Borromean windows of AABC and its parts, in Yukawa wells

Particles move in the three-dimensional continuum at zero total momentum, with H = Σkᵢpᵢ² + gΣxᵢⱼ v(rᵢⱼ), p = −i∇ and v(r) = −exp(−r)/r. Here k = ħ²/2m is 1/3 for A, 1/10 for B and 1 for C, and x is 0 for AA, 1 for AB, 2.6 for AC and 2 for BC. Like particles are bosons. For AAB, AAC, ABC and AABC, numbered as written, bound the critical g above which H has negative spectrum. Which can be bound while none of their parts is?

Bounds are rounded outwards (lower ones down, upper ones up), which can only narrow a proved window. The table's ratios come from the printed bounds, and are also rounded outwards.

Counting nodes at zero energy shows that p² + gv first binds at g₀ ∈ [1.6798, 1.6799]. So a pair binds at g₀(kᵢ + kⱼ)/x, which is in [0.727, 0.728] for AB, [0.861, 0.862] for AC and [0.923, 0.924] for BC.
If the kinetic energy T is at least Σaᵢⱼpᵢⱼ², with each pᵢⱼ conjugate to rᵢⱼ, then H ≥ 0 for g ≤ g₀ min(a/x). The naive shares (kᵢ + kⱼ)/(number of bodies − 1) drop each pair's overall motion, and Hall and Post's (kᵢ + kⱼ)(mᵢ + mⱼ)/Σm do not. Better still, take a simplex with squared edges Dᵢⱼ, put (Dⱼₗ − Dᵢₗ)/2Dᵢⱼ of each spectator's pₗ into pᵢⱼ, match T whenever pᵢ = −pⱼ and the rest vanish, and tune D until a is nearly proportional to x. Shares and their equations are exact rationals, used unrounded, and decimals of a/x are rounded down. In the other direction, a trial state has negative energy above g = ⟨T⟩/⟨−Σxv⟩.

AAB. For AB, the naive a/x = 0.2166 gives 0.363, and Hall and Post's 0.3520 gives 0.591. Edges D₁₂ = 30 and D₁₃ = 17 give p₁₂ = (p₁ − p₂)/2 and p₁₃ = (p₁ − p₃)/2 − (13/34)p₂. Matching needs
a₁₂ + 1.5571 a₁₃ ≈ 0.6667
(1/4) a₁₂ + 1.0138 a₁₃ ≈ 0.4333
so T ≈ 0.001847 p₁₂² + 0.4270 (p₁₃² + p₂₃²). Now a/x ≥ 0.4269, and nothing binds up to 0.717. A Gaussian with ⟨r²⟩ ≈ (7.15, 4.05) has ⟨T⟩ ≤ 0.4753 and ⟨Σxv⟩ ≤ −0.4102, so its energy is negative from g = 1.159.

AAC. For AC, the naive a/x = 10/39 gives 0.430, and Hall and Post's 0.2930 gives 0.492. Edges D₁₂ = 23 and D₁₃ = 21 give p₁₂ = (p₁ − p₂)/2 and p₁₃ = (p₁ − p₃)/2 − (1/21)p₂. Matching needs
a₁₂ + 0.5998 a₁₃ ≈ 0.6667
(1/4) a₁₂ + 1.2046 a₁₃ ≈ 1.333
so T ≈ 0.003225 p₁₂² + 1.106 (p₁₃² + p₂₃²). Now a/x ≥ 0.4254, and nothing binds up to 0.714. A Gaussian with ⟨r²⟩ ≈ (4.44, 4.05) has ⟨T⟩ ≤ 1.232 and ⟨Σxv⟩ ≤ −1.066, so its energy is negative from g = 1.156.

ABC. For AB, AC and BC, the naive a/x = (0.2166, 10/39, 11/40) gives 0.363, and Hall and Post's (0.4023, 0.1465, 0.4321) gives only 0.246. Edges D₁₂ = 21, D₁₃ = 41 and D₂₃ = 37 give p₁₂ = (p₁ − p₂)/2 − (2/21)p₃, p₁₃ = (p₁ − p₃)/2 + (8/41)p₂ and p₂₃ = (p₂ − p₃)/2 + (10/37)p₁. Matching needs
a₁₂ + 0.0930 a₁₃ + 0.0528 a₂₃ ≈ 0.4333
0.3543 a₁₂ + a₁₃ + 0.5933 a₂₃ ≈ 1.333
0.1638 a₁₂ + 0.4832 a₁₃ + a₂₃ ≈ 1.1
so T ≈ 0.3215 p₁₂² + 0.8384 p₁₃² + 0.6422 p₂₃². Now a/x ≥ (0.3215, 0.3224, 0.3211), and nothing binds up to 0.539. A Gaussian with ⟨r²⟩ ≈ (2.72, 4.89, 4.42) has ⟨T⟩ ≤ 0.9795 and ⟨Σxv⟩ ≤ −1.116, so its energy is negative from g = 0.878.

AABC. For AB, AC and BC, the naive a/x = (0.1444, 0.1709, 0.1833) gives 0.242, and Hall and Post's (0.3313, 0.1206, 0.3558) gives only 0.202. Edges D₁₂ = 59, D₁₃ = 37, D₁₄ = 62 and D₃₄ = 49 give p₁₂ = (p₁ − p₂)/2, p₁₃ = (p₁ − p₃)/2 − (11/37)p₂ − (13/74)p₄, p₁₄ = (p₁ − p₄)/2 + (3/124)p₂ + (3/31)p₃ and p₃₄ = (p₃ − p₄)/2 + (25/98)(p₁ + p₂). Matching needs
a₁₂ + 1.2714 a₁₃ + 0.4528 a₁₄ ≈ 0.6667
(1/4) a₁₂ + 1.0411 a₁₃ + 0.1679 a₁₄ + 0.0600 a₃₄ ≈ 0.4333
(1/4) a₁₂ + 0.4713 a₁₃ + 1.2748 a₁₄ + 0.5702 a₃₄ ≈ 1.333
0.2104 a₁₃ + 0.7123 a₁₄ + a₃₄ ≈ 1.1
so T ≈ 0.004722 p₁₂² + 0.2706 (p₁₃² + p₂₃²) + 0.7021 (p₁₄² + p₂₄²) + 0.5430 p₃₄². Now a/x ≥ (0.2706, 0.2700, 0.2714), and nothing binds up to 0.453. A Gaussian with ⟨r²⟩ ≈ (4.79, 3.03, 4.91, 3.89) has ⟨T⟩ ≤ 1.362 and ⟨Σxv⟩ ≤ −1.846, so its energy is negative from g = 0.738.

Sums of correlated Gaussians (their number and time in brackets) give upper bounds. A cluster also has negative spectrum once any part of it does, which gives the better upper bound 0.728 for AAB (from AB). The last column is the critical g relative to the g at which one of the cluster's pairs first binds, so it is at most 1.
cluster | critical g ≥ | ≤, small basis | ≤, large basis | ratio
AAB | 0.717 | 0.732 (8, 0.1 s) | 0.729 (32, 0.8 s) | [0.984, 1.000]
AAC | 0.714 | 0.826 (8, 0.1 s) | 0.817 (32, 1 s) | [0.828, 0.949]
ABC | 0.539 | 0.677 (8, 0.1 s) | 0.658 (32, 0.6 s) | [0.740, 0.906]
AABC | 0.453 | 0.594 (10, 0.2 s) | 0.585 (48, 3.4 s) | [0.622, 0.805]
For AAB no window below the pair's 0.727 is proved. AAC is bound with no bound part for 0.817 < g ≤ 0.861. ABC is bound with no bound part for 0.658 < g ≤ 0.727. AABC has negative spectrum before any pair does, but ABC is only excluded up to 0.539, so which of them binds first is undecided.